Ground-state conditions on ⟨Z⟩ for the spin-1/2 XYZ model in a field on the doubly decorated tungsten carbide net, J = (1, 1), η = 0.8, Δ = −0.3, h = 0.4

Spins 1/2 with Pauli matrices X, Y, Z sit on the infinite tungsten carbide net with two extra sites in a row on every bond. Its 3D cell has 14 sites (A1, A2, B1 to B12), and B7(0,−1,−1) is B7 shifted by (0,−1,−1) cells. Each cell's 18 bonds form two symmetry classes:
class 1, J₁ = 1: A1–B1, A1–B2, A1–B4, A1–B5, A1–B8, A1–B12, A2–B3, A2–B6, A2–B7(0,−1,−1), A2–B9, A2–B10, A2–B11 (making six-arm stars)
class 2, J₂ = 1: B1–B7, B2–B3, B4–B11(0,0,1), B5–B6(−1,0,0), B8–B10(−1,0,1), B9–B12(0,−1,0) (making dimers)
H = Σ J (XᵢXⱼ + η YᵢYⱼ + Δ ZᵢZⱼ) − h Σ Zᵢ counts each bond once, with η = 0.8, Δ = −0.3 and h = 0.4. Bound m(B), the mean of ⟨Z⟩ over the B sites, from both sides, for every periodic state that has the least energy per site, e.

Bounds and ranges are rounded outwards (lower ends down, upper ends up). Widths and percentages come from the printed numbers.

Let x₁, x₂ be the means of ⟨XX⟩ over each class, y₁, y₂ those of ⟨YY⟩ over each class, z₁, z₂ those of ⟨ZZ⟩ over each class and m(A), m(B) those of ⟨Z⟩ over each letter's sites. Then e = (6/7)x₁ + (3/7)x₂ + (24/35)y₁ + (12/35)y₂ − (9/35)z₁ − (9/70)z₂ − (2/35)m(A) − (12/35)m(B). A ground state is stationary, ⟨[H, O]⟩ = 0 for any local O. It is also stable, ⟨P†[H, P]⟩ ≥ 0, as no local operator P can lower its energy (Bratteli–Kishimoto–Robinson). Both conditions are linear in the state, so they survive averaging over symmetries.

Call B1 site 0 and its neighbours A1, B7 sites 1 to 2. Then
  [H, X₀]/2i = −0.4 Y₀ − 0.3 Y₀Z₁ − 0.3 Y₀Z₂ − 0.8 Z₀Y₁ − 0.8 Z₀Y₂
  [H, Y₀]/2i = 0.4 X₀ + 0.3 X₀Z₁ + 0.3 X₀Z₂ + Z₀X₁ + Z₀X₂
For P = aX₀ + ibY₀, stability reads a²(0.4 m(B) + 0.3 z₁ + 0.3 z₂ − 0.8 y₁ − 0.8 y₂) + 2ab(−0.4 − 0.3 m(A) − 0.3 m(B)) + b²(0.4 m(B) + 0.3 z₁ + 0.3 z₂ − x₁ − x₂) ≥ 0 for all real a and b. In particular a = ±b gives 0.2 m(B) + 0.6 z₁ + 0.6 z₂ − 0.8 y₁ − 0.8 y₂ − x₁ − x₂ − 0.8 − 0.6 m(A) ≥ 0 and 1.4 m(B) + 0.6 z₁ + 0.6 z₂ − 0.8 y₁ − 0.8 y₂ − x₁ − x₂ + 0.8 + 0.6 m(A) ≥ 0.
Stationarity of Y₀X₁, with equivalent strings merged and B2 as site 3, B4 as site 4 and B12 as site 7, is
  m(B) − 0.8 m(A) + 0.4 x₁ − 0.4 y₁ + 0.3 ⟨X₀X₁Z₂⟩ − 0.6 ⟨Y₀Y₁Z₃⟩ − 0.6 ⟨Y₀Y₁Z₄⟩ − 0.3 ⟨Y₀Y₁Z₇⟩ − 1.6 ⟨Y₀Z₁Y₃⟩ − 1.6 ⟨Y₀Z₁Y₄⟩ − 0.8 ⟨Y₀Z₁Y₇⟩ + ⟨Z₀X₁X₂⟩ = 0.

Any state bounds e from above. These repeat a unit along the given cell vectors, perhaps with commuting or disjoint gates on top, so that interval arithmetic can evaluate them on the infinite lattice.
optimized unit | repeated by | e ≤
14 unentangled spins | (1,0,0) (0,1,0) (0,0,1) | −1.3343
14 spins with 18 commuting gates exp(−iθSᶻSᶻ), one a bond, in local axes | (1,0,0) (0,1,0) (0,0,1) | −1.3712
two 14-site clusters | (1,0,0) (0,1,0) (0,0,2) | −1.3666
one 16-site and one 12-site cluster joined by four 4-site and three 2-site gates | (1,2,0) (1,0,0) (0,0,1) | −1.3746

The matrix ⟨P†Q⟩ over any list of operators is positive semidefinite in every state. A ground state averaged over symmetries keeps its energy, so entries can be equated under translations and 24 point operations, and many vanish or coincide by spin symmetries and time reversal. Optimizing over the remaining entries, or moments, is a semidefinite program, whose dual certificate is verified in interval arithmetic. Lists are centred on A1 and B1, with 1 included, and reach is the sum of an operator's sites' distances from the centre, in bonds. This positivity uses X, Y, Z to reach 3 (57+57); H's own bond strings to reach 3 (36+24); other Pauli strings on bonds to reach 3 (72+48); products of spins two steps apart to reach 2 (189+63). Stability uses X, Y, Z to reach 2 (39+27); bond strings to reach 1 (54+18). The equations come from those short products O of two listed operators whose commutator needs no new moment. Each row minimizes and maximizes m(B), and also e where no trial energy is assumed.
row | constraints | moments | equations | m(B) | width, of the possible 2 | e | seconds for m(B)
1 | positivity, and e at most the unentangled state's | 1351 | 0 | −0.032 to 0.474 | 25% | ≥ −1.3833 | 6
2 | positivity, and e at most the best trial state's | 1351 | 0 | 0.109 to 0.325 | 11% | ≥ −1.3833 | 4
3 | positivity and stationarity, with no trial state | 1351 | 91 | −0.978 to 0.986 | 98% | −1.3826 to 1.5471 | 4
4 | row 3, and stability for P on one site | 1351 | 91 | −0.978 to 0.986 | 98% | −1.3826 to 0.0759 | 5
5 | row 3, and stability for sums of one-site operators | 1351 | 91 | −0.409 to 0.837 | 62% | −1.3826 to −0.1007 | 4
6 | row 5, with bond strings in those sums | 1351 | 91 | −0.053 to 0.774 | 41% | −1.3826 to −0.8145 | 4
7 | row 6 without stationarity | 1351 | 0 | −0.071 to 0.788 | 43% | −1.3833 to −0.8011 | 4
8 | row 6, and e at most the best trial state's | 1351 | 91 | 0.167 to 0.278 | 5.6% | ≥ −1.3826 | 5
9 | row 8 with longer lists | 3289 | 231 | 0.181 to 0.266 | 4.3% | ≥ −1.3806 | 47

Row 9 takes H's own bond strings to reach 5 (54+54); three-spin products to reach 2 (405+27) for positivity and X, Y, Z to reach 3 (57+57) for stability. The trial energy alone (row 2) leaves a window of 0.216, stability and stationarity alone (row 6) leave 0.827, and together (row 8) they leave 0.111. With no wavefunction at all, the conditions prove e ≤ −0.8145, which is weaker than even the unentangled state.

The rows' certificates aren't printed. Row 9 gives the best lower bound on e, and a trial state the best upper one. So −1.3806 ≤ e ≤ −1.3746, which is 0.0403 to 0.0463 below the unentangled state's −1.3343. Diagonalizing 14 sites with periods (1,0,0) (0,1,0) (0,0,1) gives an uncertified −1.3785.
The result is 0.181 ≤ m(B) ≤ 0.266, from row 9. The unentangled state has 0.258, and the best trial state has 0.225. Row 8 also bounds other symmetry-averaged means:
mean | proved range
x₁ | −0.923 to −0.815
x₂ | −0.936 to −0.845
y₁ | −0.225 to −0.085
XX on A1–B3 (2 steps apart) | 0.799 to 0.919
XX on A1–A2 (3 steps apart) | −0.953 to −0.792
XX on A1–B6 (4 steps apart) | 0.759 to 0.927

At other fields, row 6 needs no trial state to give:
h | m(B) | e | width of e's range, relative to its lower end
0.2 | −0.196 to 0.652 | −1.3526 to −0.6642 | 51%
0.6 | 0.089 to 0.829 | −1.4345 to −1.0177 | 29%
0.8 | 0.304 to 0.877 | −1.5091 to −1.2042 | 20%
1.2 | 0.627 to 0.952 | −1.7246 to −1.5926 | 7.7%